A donor in a parabolic well and a perpendicular magnetic field

The confinement has ω_z = 1, and B = 0.5 lies along z. In effective atomic units and without spin, H = ½(p + A)² + ½z² − 1/r, with A = (−0.25y, 0.25x, 0). Enclose E, the lowest level with L_z = m = −3 and even parity under z → −z, in the 3D continuum.

Bounds, including intermediate ones, are rounded outwards (lower ones down, upper ones up). Gaps and percentages come from the printed numbers.

In this sector H = H₀ − 1/r with H₀ = ½p² + 0.03125ρ² + ½z² − 0.75, where ρ² = x² + y². Its transverse frequency is 0.25. Its spectrum in the sector starts at E₀ = 4·0.25 + 0.5·1 − 0.75 = 0.75.

Dropping the harmonic terms leaves the Coulomb level n = 4, so E ≥ −1/32 − 0.75. By the diamagnetic inequality, 0.395(p + A)² − 1/r ≥ −0.5/0.79. The rest of H is at least 0.2816, so E ≥ −0.3514. The tangent 0.03125ρ² ≥ 0.6927 − 3.83875/ρ² turns |m| = 3 into 1.15 and n into 2.15, so dropping the well in z, E ≥ −0.1655. Giving 0.095p² to the attraction puts its level n = 4 at −0.03125/0.19. Then H₀ − 0.095p² starts at 1.5·√0.81 − 0.75 ≥ 0.6000. Together, E ≥ 0.4355. From above, the trial function r³ e^(−λr) with nℓ = 4f has ⟨H⟩ = 0.5λ² − 0.25λ − 0.75 + 1.875/λ², and λ = 1.5 gives E ≤ 0.8334.

To prove E ≥ ε, show that H − ε has no negative eigenvalue. For a share t of the kinetic energy, write H − ε = [t(p² + λ²)/2 − 1/r] + W. The bracket is diagonal in the Sturmians, which are Coulomb functions with the common exponent λ and ⟨1/r⟩ = 1. Its entries are tλn − 1, with n = radial nodes + ℓ + 1, so only the first few are negative. If W ≥ 0, then W ≥ WP(PWP)⁻¹PW for any projector P (Aronszajn), and with P on a few Sturmians that leaves a finite matrix. For one function φ, with w = ⟨s, Wφ⟩ on each Sturmian s, the determinant changes sign, so that one negative eigenvalue is lifted, if ⟨φ, Wφ⟩ + Σw²/(tλn − 1) < 0. Sturmians left out of a table have w = 0.

Take t = 0.124, λ = 1.8 and ε = 0.453. Then H₀ − 0.062p² starts at 1.5·√0.876 − 0.75 ≥ 0.65392. That is at least ε + tλ²/2 = 0.65388, so W ≥ 0. For the single Sturmian φ with nℓ = 4f,
  Wφ = [6.3072/r − 2.823 + 0.03125ρ² + ½z²]φ.
The table has each operator's element between s and φ at λ = 1. By scaling, w is their sum with the weights −2.823/1.8 ≈ −1.5683, 0.03125/1.8³ ≈ 0.0053584 and 0.5/1.8³ ≈ 0.085734, plus 6.3072 for s = φ.
s (nℓ) | overlap | ρ² | z² | w | tλn − 1 | w²/(tλn − 1)
4f | 4 | 80 | 10 | 1.320 | −0.1072 | −16.25
5f | −√2 | −60√2 | −15√2/2 | 0.8539 | 0.116 | 6.286
6f | 0 | 40 | 5 | 0.6430 | 0.3392 | 1.219
6h | 0 | −8√5 | 8√5 | 1.438 | 0.3392 | 6.096
7f | 0 | −4√30/3 | −√30/6 | −0.1174 | 0.5624 | 0.02451
7h | 0 | 4√15/3 | −4√15/3 | −0.4151 | 0.5624 | 0.3064
The last column and ⟨φ, Wφ⟩ = 1.320 add up to −1.0 < 0. That lifts the bracket's only negative entry, so E ≥ 0.453.

Now P takes all Sturmians with n ≤ N. The upper bound is Rayleigh–Ritz's in the same shells, with its own λ, and both are checked in interval arithmetic.
N | functions | λ | t | lower | upper | gap/binding | seconds, given λ
4 | 1 | 1.7 | 0.133 | 0.454 | 0.84 | 1.4 | 0.01
5 | 2 | 1.4 | 0.165 | 0.458 | 0.77 | 1.1 | 0.01
6 | 4 | 1.9 | 0.1108 | 0.4644 | 0.555 | 0.32 | 0.01
8 | 9 | 1.9 | 0.1097 | 0.4673 | 0.489 | 0.077 | 0.02
10 | 16 | 1.9 | 0.1093 | 0.46836 | 0.4743 | 0.021 | 0.02
13 | 30 | 2.5 | 0.07231 | 0.468770 | 0.46946 | 0.0025 | 0.02
17 | 56 | 3 | 0.05346 | 0.468784 | 0.468820 | 1.3e-4 | 0.04
23 | 110 | 4 | 0.03211 | 0.4688002 | 0.46880249 | 8.1e-6 | 0.08
31 | 210 | 4 | 0.032 | 0.4688024268 | 0.4688024280 | 4.3e-9 | 0.06
The binding energy obeys 0.2811975720 ≤ E₀ − E ≤ 0.2811975732, and relative gaps use its lower end. The earlier lower bounds fall short of the best upper one by 445% (free atom), 292% (diamagnetic inequality), 226% (tangent), 12% (shared kinetic energy) and 5.6% (one-function projection).

Keeping only the lowest angular momenta, at N = 17 and the same λ, with t searched afresh:
max ℓ | its weight in ψ at N = 31 (uncertified) | lower | upper
3 | 0.84655 | 0.434 | 0.75
5 | 0.12736 | 0.4633 | 0.534
7 | 0.02187 | 0.4678 | 0.484
9 | 0.00357 | 0.46866 | 0.4719
11 | 5.5e-4 | 0.468784 | 0.46937

The best Ritz function's moments (uncertified), with the first trial's in brackets, are ⟨1/r⟩ ≈ 0.292 (0.375), ⟨ρ²⟩ ≈ 13.9 (8.89) and ⟨z²⟩ ≈ 0.493 (1.11).

Varying B:
B | E₀ | binding at least | at most
0.175 | 0.5875 | 0.17426 | 0.17427
0.35 | 0.675 | 0.23885 | 0.23887
0.5 | 0.75 | 0.28119 | 0.28120
0.7 | 0.85 | 0.32787 | 0.32788

The sector's lowest level of H + gρ² is concave in g, and its slope is the mean ⟨ρ²⟩. So the chords between lower bounds at ±g and E ≤ 0.4688024280 enclose that mean.
g | lower at g | lower at −g | mean ≥ | ≤
0.009 | 0.5869591955 | 0.3336264568 | 13.1 | 15.1
0.0009 | 0.4812687089 | 0.4561700748 | 13.85 | 14.04
0.00009 | 0.4700564151 | 0.4675467782 | 13.933 | 13.952
The magnetic moment is −dE/dB = 1.5 − 0.125⟨ρ²⟩, so it lies between −0.2440 and −0.2416.